Temple and Lehmann bounds for a Song–Lin-type potential for bottomonium in the s wave

In the continuum in three dimensions, H = −0.2∇² + V(r), in GeV and GeV⁻¹, for two quarks of mass 5, with V(r) = −0.6/√r + 0.5√r. Bound the lowest level E with ℓ = 0, using N-term polynomials in r times r e^(−1.25r) or in r² times r e^(−0.5r²) as reduced radial functions. Errors are relative to the kinetic energy.

Bounds are rounded outwards (lower ones down, upper ones up), and Temple's parameter ρ is rounded down. Errors and the gap come from the printed numbers.

Temple's bound, E ≥ ⟨H⟩ − σ²/(ρ − ⟨H⟩) with σ² = ⟨H²⟩ − ⟨H⟩², follows from (H − E)(H − ρ) ≥ 0. It needs a ρ above ⟨H⟩ and no higher than the rest of this sector's spectrum. Interval arithmetic shows V ≥ 0.7434 − 0.938/r. That Coulomb potential, a constant plus 0.2[−b/r] with b = 4.69, adds 0.2[−b²/(2n + 2)²] to that constant for n nodes. It therefore has its second level at 0.7434 + 0.2[−(4.69/4)²] ≈ 0.4684, so take ρ = 0.46. For reference, node counting gives 0.19008309 < E < 0.19008310, with a kinetic energy near 0.285. The tables give the N-term Ritz upper bound, that state's variance and Temple bound, and Lehmann's lower bound. Brackets give errors from the middle of the node count's interval.

For u = r e^(−1.25r), Hu/u = 0.5/r − 0.6/√r − 0.3125 + 0.5√r. ⟨1/r⟩ = 5/4 = 1.25, ⟨1/√r⟩ = 3√10 √π/16 ≈ 1.05094 and ⟨√r⟩ = 3√10 √π/16 ≈ 1.05094, so ⟨H⟩ ≈ 0.207406. The square is 0.25/r² − 0.6/r^(3/2) + 0.0475/r + 0.875/√r − 0.50234375 − 0.3125√r + 0.25r, so ⟨H²⟩ ≈ 0.78125 − 1.05094 + 0.05938 + 0.91957 − 0.50234 − 0.32842 + 0.30000 ≈ 0.1785 and σ² ≈ 0.1355. Temple subtracts 0.1355/0.2526 ≈ 0.5364.
With u normalized and ru added, the matrices of 1, H and H² are S ≈ [[1, 1.2], [1.2, 1.92]], H ≈ [[0.207406, 0.230094], [0.230094, 0.641393]] and G ≈ [[0.178497, −0.0884492], [−0.0884492, 0.445891]]. From the unrounded entries, Ritz's equation is λ² − 1.01539λ + 0.166846 ≈ 0. Lehmann's bound, the best Temple bound in the span, is the root below ρ of det(G − ρH − λ(H − ρS)), here λ² − 4.30800λ + 0.592676 ≈ 0.
N | Ritz | its σ² | its Temple bound | Lehmann
1 | 0.20741 (6.1%) | 0.13548 | −0.329 (182%) | −0.329 (182%)
2 | 0.207 (5.9%) | 0.100 | −0.189 (133%) | 0.142 (17%)
3 | 0.1926 (0.88%) | 0.0131 | 0.143 (17%) | 0.1816 (3.0%)
4 | 0.190156 (0.026%) | 0.000319 | 0.1889 (0.42%) | 0.18940 (0.24%)
6 | 0.1900915 (0.0029%) | 0.000152 | 0.18952 (0.20%) | 0.18960 (0.17%)
8 | 0.1900845 (0.00049%) | 0.000312 | 0.1889 (0.42%) | 0.18966 (0.15%)
At N = 8 (50 ms), the Ritz state's innermost 1% of probability carries 98% of σ², and its outermost 1% carries under 1%. The node count's ρ = 0.649 would take Lehmann's bound to 0.18991 (0.061%).

For u = r e^(−0.5r²), Hu/u = −0.6/√r + 0.6 + 0.5√r − 0.2r². ⟨1/√r⟩ ≈ 1.022766, ⟨√r⟩ ≈ 1.037051 and ⟨r²⟩ = 3/2 = 1.5, so ⟨H⟩ ≈ 0.204866. The square is 0.36/r − 0.72/√r − 0.24 + 0.6√r + 0.25r + 0.24r^(3/2) − 0.24r² − 0.2r^(5/2) + 0.04r⁴, so ⟨H²⟩ ≈ 0.40622 − 0.73639 − 0.24000 + 0.62223 + 0.28209 + 0.30683 − 0.36000 − 0.36297 + 0.15000 ≈ 0.06801 and σ² ≈ 0.02604. Temple subtracts 0.02604/0.2551 ≈ 0.1021.
Adding r²u gives S ≈ [[1, 1.5], [1.5, 3.75]], H ≈ [[0.204866, 0.290345], [0.290345, 1.59449]] and G ≈ [[0.0680125, 0.0824628], [0.0824628, 1.13582]]. From the unrounded entries, Ritz's equation is λ² − 0.994466λ + 0.161571 ≈ 0. Lehmann's is λ² − 1.10796λ + 0.104117 ≈ 0.
N | Ritz | its σ² | its Temple bound | Lehmann
1 | 0.205 (5.2%) | 0.02604 | 0.102 (31%) | 0.102 (31%)
2 | 0.205 (5.2%) | 0.0258 | 0.103 (31%) | 0.103 (31%)
3 | 0.1931 (1.1%) | 0.0130 | 0.144 (16%) | 0.149 (14%)
4 | 0.1928 (0.95%) | 0.0121 | 0.147 (15%) | 0.150 (14%)
6 | 0.1912 (0.39%) | 0.00798 | 0.161 (10%) | 0.163 (9.5%)
8 | 0.19064 (0.20%) | 0.00596 | 0.168 (7.7%) | 0.169 (7.4%)
At N = 8 (50 ms), the Ritz state's innermost 1% of probability carries 66% of σ², and its outermost 1% carries 2%.

With ρ = 0.46, the tables give at best 0.18966 ≤ E ≤ 0.1900845, a gap of 0.15%.